Squares of differential operators for a quartic dispersion

(a) On the line, with p = −i d/dx, let H = p⁴ + 4p² + (1/2)x². Enclose E₀, the infimum of ⟨H⟩.
(b) As in (a), with H = p⁴ + 4p² + 6x².

Bounds are rounded outwards (lower ones down, upper ones up). Gaps and percentages come from the rounded numbers as printed.

(a) H is real, so take ψ real. Products are reduced by parts: ∫fψψ′ = −½∫f′ψ², ∫fψ′ψ″ = −½∫f′ψ′² and ∫fψψ″ = ∫(½f″ψ² − fψ′²).

The squares
  ‖ψ″ + (1/4)ψ‖² = ⟨p⁴ − (1/2)p² + 1/16⟩
  (9/2)‖ψ′ + (1/3)xψ‖² = ⟨(9/2)p² + (1/2)x² − 3/2⟩
add up to ⟨H − 23/16⟩, so E₀ ≥ 23/16 > 1.437.

The state e^(−x²/6) has ⟨p⁴⟩ = 1/12, ⟨p²⟩ = 1/6 and ⟨x²⟩ = 3/2, so E₀ ≤ 1/12 + 2/3 + 3/4 = 3/2 = 1.5.

So 1.437 ≤ E₀ ≤ 1.500, a gap of 4.2% of the height above the least value of H's Weyl symbol (1.50). Numerically (uncertified) E₀ ≈ 1.4969. On the same scale the lower bound misses it by 4.0%, and the upper by 0.21%.

(b) The squares
  ‖ψ″ + (1/2)ψ‖² = ⟨p⁴ − p² + 1/4⟩
  5‖ψ′ + (16/15)xψ‖² = ⟨5p² + (256/45)x² − 16/3⟩
  (14/45)‖xψ‖² = ⟨(14/45)x²⟩
add up to ⟨H − 61/12⟩, so E₀ ≥ 61/12 > 5.08.

The state e^(−x²/2) has ⟨p⁴⟩ = 3/4, ⟨p²⟩ = 1/2 and ⟨x²⟩ = 1/2, so E₀ ≤ 3/4 + 2 + 3 = 23/4 = 5.75.

So 5.08 ≤ E₀ ≤ 5.75, a gap of 12% of the height above the least value of H's Weyl symbol (5.72). Numerically (uncertified) E₀ ≈ 5.716. On the same scale the lower bound misses it by 11%, and the upper by 0.59%.